6 to 22 fermions held together by softened gravity

N identical fermions move in the three-dimensional continuum at zero total momentum, with H = Σpᵢ²/2m + Σv(rᵢⱼ) over all pairs and v(r) = −erf(r)/r. Units are ħ = m = 1. They have three spin states. Bound the bottom E of the spectrum when these hold 3 + 2 + 1, 4 + 2 + 1, 6 + 5 + 4 or 15 + 5 + 2 particles.

Bounds are rounded outwards (lower ones down, upper ones up), with each boson energy in the summary rounded up. Gaps come from the printed numbers.

Pairs. At zero total momentum H is the sum over pairs of ap² + v with a = 2/N (Hall–Post), so an even pair is above that operator's lowest even level, and an odd pair above its lowest odd one (0 if there is none). Even pairs outnumber odd ones by at most Σ(column − row) over the Young diagram whose columns are the spin populations.
Stars. H is also half the sum, over each choice of a central particle, of the others moving independently around it in ap² + v with a = 1/(N − 1) (Lévy-Leblond). They must fill its levels by Pauli's rule. Let Fₙ be the sum of the lowest n states; labels such as 1p count the levels within a partial wave. A spin state with n particles then contributes [(N − n)Fₙ + nFₙ₋₁]/2.
Upper bounds come from determinants of oscillator orbitals, the lowest being exp(−r²/2s), filled in the order x, y, z, xx, xy, xz, yy, …. With Q quanta, their internal kinetic energy is (Q + (3/2)(N − 1))/2s, and their potential energy is a sum of Talmi integrals Iₖ, the means of v in the densities r²ᵏ exp(−r²/2s). As v is concave in r², any tangent α + λr² lies above it, and that solvable problem bounds E from the same side (envelope theory).

N = 3 + 2 + 1. At a = 1/3 the even and odd levels are at least −0.4140 and −0.1783. The diagram gives 0, so on average at least 7.5 of the 15 pairs are odd, and E ≥ 7.5 × (−0.4140) + 7.5 × (−0.1783) ≥ −4.443. At a = 1/5 the lowest states are at or above −0.5206 (1s) and −0.2708 (1p ×3), so E ≥ 1.5 F₃ + 3.5 F₂ + 3.5 F₁ = 1.5 × (−1.0622) + 3.5 × (−0.7914) + 3.5 × (−0.5206) ≥ −6.186. The determinant has Q = 3 and ⟨H⟩ = 5.25/s + 7I₀ + 7I₁ + I₂. At s = 1.84, I₀, I₁, … ≈ −0.52159, −0.38488, −0.31267, so ⟨H⟩ ≈ 2.8533 − 6.6580 and E ≤ −3.804. The tangent at r = 2.94 has α ≈ −0.51009 and λ ≈ 0.019663, so E ≤ 15α + 10.5√(12λ) ≤ −2.550.

N = 4 + 2 + 1. At a = 2/7 the even and odd levels are at least −0.4462 and −0.2038. The diagram gives −3, so at least 12 of the 21 pairs are odd, and E ≥ 9 × (−0.4462) + 12 × (−0.2038) ≥ −6.462. At a = 1/6 the lowest states are at or above −0.5578 (1s) and −0.3087 (1p ×3), so E ≥ 1.5 F₄ + 2 F₃ + 2.5 F₂ + 4 F₁ = 1.5 × (−1.4839) + 2 × (−1.1752) + 2.5 × (−0.8665) + 4 × (−0.5578) ≥ −8.974. The determinant has Q = 4 and ⟨H⟩ = 6.5/s + (33/4)I₀ + (23/2)I₁ + (5/4)I₂. At s = 1.57, I₀, I₁, … ≈ −0.55457, −0.41436, −0.33796, so ⟨H⟩ ≈ 4.1401 − 9.7628 and E ≤ −5.622. The tangent at r = 2.69 has α ≈ −0.55714 and λ ≈ 0.025627, so E ≤ 21α + 13√(14λ) ≤ −3.913.

N = 6 + 5 + 4. At a = 2/15 the even and odd levels are at least −0.6021 and −0.3573. The diagram gives −18, so on average at least 61.5 of the 105 pairs are odd, and E ≥ 43.5 × (−0.6021) + 61.5 × (−0.3573) ≥ −48.17. At a = 1/14 the lowest states are at or above −0.7157 (1s), −0.4978 (1p ×3), −0.3756 (2s) and −0.3295 (1d ×5), so E ≥ 4.5 F₆ + 8 F₅ + 8 F₄ + 2 F₃ = 4.5 × (−2.9142) + 8 × (−2.5847) + 8 × (−2.2091) + 2 × (−1.7113) ≥ −54.89. The determinant has Q = 15 and ⟨H⟩ = 18/s + (1991/64)I₀ + (829/16)I₁ + (245/32)I₂ + (197/16)I₃ + (135/64)I₄. At s = 0.787, I₀, I₁, … ≈ −0.70332, −0.55996, −0.46920, −0.40806, −0.36450, so ⟨H⟩ ≈ 22.872 − 60.278 and E ≤ −37.40. The tangent at r = 1.89 has α ≈ −0.77183 and λ ≈ 0.069065, so E ≤ 105α + 36√(30λ) ≤ −29.22.

N = 15 + 5 + 2. At a = 1/11 the even and odd levels are at least −0.6738 and −0.4436. The diagram gives −107, so at least 169 of the 231 pairs are odd, and E ≥ 62 × (−0.6738) + 169 × (−0.4436) ≥ −116.8. At a = 1/21 the lowest states are at or above −0.7799 (1s), −0.5855 (1p ×3), −0.4587 (2s), −0.4239 (1d ×5), −0.3464 (2p ×3) and −0.2972 (1f ×7), so E ≥ 3.5 F₁₅ + 7.5 F₁₄ + 8.5 F₅ + 2.5 F₄ + 10 F₂ + F₁ = 3.5 × (−6.7482) + 7.5 × (−6.4510) + 8.5 × (−2.9951) + 2.5 × (−2.5364) + 10 × (−1.3654) + 1 × (−0.7799) ≥ −118.3. The determinant has Q = 36 and ⟨H⟩ = 33.75/s + (2417/64)I₀ + (8685/64)I₁ − (2139/32)I₂ + (4709/32)I₃ − (4251/64)I₄ + (2793/64)I₅. At s = 0.676, I₀, I₁, … ≈ −0.73576, −0.59478, −0.50243, −0.43873, −0.39265, −0.35789, so ⟨H⟩ ≈ 49.93 − 129.02 and E ≤ −79.0. The tangent at r = 1.98 has α ≈ −0.7425 and λ ≈ 0.06123, so E ≤ 231α + 67.5√(44λ) ≤ −60.7.

Summary. The first bound puts every pair in the even level. The gap is between the best lower bound and the upper one, relative to the size of the lower bound.
N | no Pauli rule | parity | stars | upper bound | gap
3 + 2 + 1 | −6.210 | −4.443 | −6.186 | −3.804 | 14% (parity)
4 + 2 + 1 | −9.371 | −6.462 | −8.974 | −5.622 | 13% (parity)
6 + 5 + 4 | −63.23 | −48.17 | −54.89 | −37.40 | 22% (parity)
15 + 5 + 2 | −155.7 | −116.8 | −118.3 | −79.0 | 32% (parity)
Subtracting the energy of a Gaussian state of as many bosons proves that antisymmetry costs at least −4.443 + 6.056 = 1.613 for N = 6, −6.462 + 9.181 = 2.719 for N = 7, −48.17 + 62.77 = 14.60 for N = 15 and −116.8 + 155.0 = 38.2 for N = 22.